A renormalized lower bound for a spin-½ chain with XXZ, ZXX and ZZ terms

Each site n ∈ ℤ has a spin ½, with Pauli matrices Xₙ, Yₙ, Zₙ, and

H = Σₙ [XₙXₙ₊₁Zₙ₊₂ + ZₙXₙ₊₁Xₙ₊₂ − ZₙZₙ₊₁].

Bound the ground-state energy per site, e, by consistent marginals that a matrix-product tensor compresses.

Bounds are rounded outwards (lower ones down, upper ones up). Gaps come from the printed numbers.

Take the matrix-product state with A(↑) = [[0, −1], [−1, 0]] and A(↓) = [[2, 0], [0, 0]]. On the entries 11, 12, 22 of a symmetric M, its transfer map M → ΣAMAᵀ is [[4, 0, 1], [0, 1, 0], [1, 0, 0]], with leading eigenvalue 2 + √5 ≈ 4.24. Contracting with the fixed point [[0.809, 0], [0, 0.191]] (shown rounded) on both sides gives ⟨XₙXₙ₊₁Zₙ₊₂⟩ = −0.3752, ⟨ZₙXₙ₊₁Xₙ₊₂⟩ = −0.3752 and ⟨ZₙZₙ₊₁⟩ = 0.8006, so e ≤ −1.5510. Bond dimension χ = 48 gives e ≤ −1.5930. The best product state found has −1.2199, which puts the correlation energy at about 0.3731. Gaps to −1.5930, in brackets below, are fractions of that.

Minimizing the energy over density matrices of a window whose left and right marginals agree gives e ≥ −2.237 on 3 sites (173%), −2.00001 on 4 (109%), −1.624 on 5 (8.3%), −1.619 on 6 (7.0%), −1.619 on 7 (7.0%) and −1.619 on 8 (7.0%), the last in 16 s.

Beyond six sites, keep only ω = (1⊗W⊗1)ρ(1⊗W⊗1)ᵀ, of side 4χ², where W sends the inner spins to the product of their matrices: ↑↑ → [[1, 0], [0, 1]], ↑↓ → [[0, 0], [−2, 0]], ↓↑ → [[0, −2], [0, 0]], ↓↓ → [[4, 0], [0, 0]], and so on. If R and L multiply in one more spin's matrix on the right and on the left, the next length's ω′ ⪰ 0 has tr_right ω′ = (1⊗R)ω(1⊗R)ᵀ and tr_left ω′ = (L⊗1)ω(L⊗1)ᵀ. The state is also averaged over the rotation by π about z, which the six-site ρ must respect. The true state meets all these conditions whatever the tensor, so each entry below is a lower bound on e. A column ends when it stalls, closes the gap or grows costly.

sites | side of ρ | the tensor above | a χ = 3 tensor with energy −1.5873 | a χ = 4 tensor with energy −1.5918
8 | 256 | −1.619 (7.0%), 0.2 s | −1.619 (7.0%), 0.5 s | −1.619 (7.0%), 2 s
12 | 4096 | −1.619 (7.0%), 0.4 s | −1.614 (5.6%), 2 s | −1.5980 (1.3%), 13 s
16 | 65536 | not run | −1.614 (5.6%), 3 s | −1.5972 (1.1%), 30 s
24 | 2²⁴ | not run | not run | −1.5971 (1.1%), 63 s

Compression leaves a gap of 0.0041 at best in this table, 6.3 times smaller than the 0.0260 of eight full sites. A random χ = 2 tensor gives −1.619 (7.0%) on 12 sites. Altogether −1.5971 ≤ e ≤ −1.5930. The lower bound comes from the table's entry for 24 sites and χ = 4, and the upper from the state with χ = 48, by separate certificates that are not printed.

uncertified mean | optimum on 24 sites, χ = 4 | a trial state of large χ
XₙXₙ₊₁Zₙ₊₂ | −0.4326 | −0.4269
ZₙXₙ₊₁Xₙ₊₂ | −0.4326 | −0.4269
ZₙZₙ₊₁ | 0.7318 | 0.7393